Is Seidl's plan optimal for three electrons with a softened Coulomb repulsion?

On a continuous line, the unit cells from x = 0 to 6 have constant densities ρ = A 0.65, B 0.7, C 0.45, D 0.25, E 0.75, F 0.2. Pairs at distance d repel with w = 1/√(d² + 2.25). V is the least mean repulsion of any plan, a joint distribution of the 3 positions with density ρ.

Bounds on V are rounded outwards (lower ones down, upper ones up), and percentages come from the printed numbers. Numbers after “at least” are rounded down, and those after “within” up, as is the constant κ.

With ∫xρ = 7.85 and ∫x²ρ = 29.10, the mean d² of a pair is at most (29.10 − 61.62/3) = 8.56, which would need a fixed centre of mass. As w is falling and convex in d², V ≥ 0.912.

The running totals of ρ are 0.65, 1.35, 1.8, 2.05, 2.8, 3. Seidl's plan puts particles where they reach t, t + 1 and t + 2, for t uniform in (0, 1), moving linearly through
t | positions | repulsion, at the unrounded positions
0 | 0, 1.5, 3.8 | 1.080
0.05 | 0.08, 1.57, 4 | 1.061
0.35 | 0.54, 2, 4.4 | 1.072
0.65 | 1, 2.67, 4.8 | 1.074
0.8 | 1.21, 3, 5 | 1.074
1 | 1.5, 3.8, 6 | 0.951
Integrating over t gives V ≤ 1.0584115. The plan would be optimal if w were convex in d, but w is concave below d ≈ 1.06. The tangent at d = 1.91 stays under w down to 0, and using it on that stretch makes w convex and gives V ≥ 1.0552444. The two differ because neighbours come within 1.47.

A plan on cell centres becomes a continuous one, with the same distances, when all particles slide together across their cells. This one gives V ≤ 1.088:
probability | cells | d | repulsion, rounded
0.05 | ABD | 1, 3, 2 | 0.555 + 0.298 + 0.400 = 1.253
0.15 | ABE | 1, 4, 3 | 0.555 + 0.234 + 0.298 = 1.087
0.45 | ACE | 2, 4, 2 | 0.400 + 0.234 + 0.400 = 1.034
0.15 | BBE | 0, 3, 3 | 0.667 + 0.298 + 0.298 = 1.263
0.2 | BDF | 2, 4, 2 | 0.400 + 0.234 + 0.400 = 1.034

For a lower bound, take any plan and round each coordinate up or down at random, independently and without bias, to a mesh of spacing h. That adds a variance of h²/6 on average, so if w″ ≤ κ the repulsion rises by at most κh²/6 for each pair, or κh²/2 in all. Here w″ peaks at d² = 3.375, and κ = 0.06 suffices. Whatever the plan, each cell's weight goes equally to its ends, giving node occupations m. So for any potential u on the nodes, the rounded plan costs at least the mesh bound, Σmu + min(repulsion − Σu), minimized over all their configurations. For h = 1, with an optimal u rounded:
x = 0, 1, 2, 3, 4, 5, 6: m = 0.325, 0.675, 0.575, 0.35, 0.5, 0.475, 0.1; u = 0, 0.219, 0.363, 0.31, 0.31, 0.144, 0
Rounded down, Σmu is 0.6884 and the minimum is 0.3607, with particles at 1, 3 and 6.

Finer meshes, with upper bounds from sliding plans across cells of side h (the best of which stands for V in gap/V), give
h | nodes | mesh bound | κh²/2, rounded up | V ≥ | V ≤ | gap/V | time
1 | 7 | 1.049 | 0.030 | 1.019 | 1.088 | 6.5% | 0.01 s
1/2 | 13 | 1.0595 | 0.0075 | 1.0520 | 1.0629 | 1.0% | <0.01 s
1/4 | 25 | 1.05884 | 0.00188 | 1.05696 | 1.05949 | 0.24% | 0.01 s
1/8 | 49 | 1.05836 | 0.00047 | 1.05789 | 1.05871 | 0.077% | 0.04 s
1/16 | 97 | 1.058326 | 0.000118 | 1.058208 | 1.058465 | 0.024% | 0.2 s
1/32 | 193 | 1.058341 | 0.000030 | 1.058311 | 1.058377 | 0.0062% | 1 s

In the finest mesh plan, particles come as close as 0.031, and the centre of mass has variance 0.27, against 0.28 in Seidl's. A particle's mean distance to its nearest neighbour, by its cell, is (uncertified)
cell | A | B | C | D | E | F
Seidl's plan | 1.52 | 1.69 | 1.62 | 2.09 | 2.29 | 2.10
mesh plan | 1.55 | 1.64 | 1.65 | 2.10 | 2.29 | 2.10

The best of these bounds are 1.058311 ≤ V ≤ 1.058377, so Seidl's plan is too high by at least 0.0032%. Changing the range in w = 1/√(d² + s), and taking the better of the mesh h = 1/16 and the bounds from Seidl's plan:
s | V ≥ | V ≤ | Seidl's plan | which is
0.25 | 1.2751 | 1.2752 | 1.2752 | optimal, as the tangent at d = 0.64 leaves w unchanged at all its distances
1 | 1.1760 | 1.1761 | 1.1761 | optimal, as the tangent at d = 1.28 leaves w unchanged at all its distances
6.25 | 0.84276 | 0.84284 | 0.84649 | too high by at least 0.43%
20.25 | 0.569773 | 0.569799 | 0.574925 | too high by at least 0.89%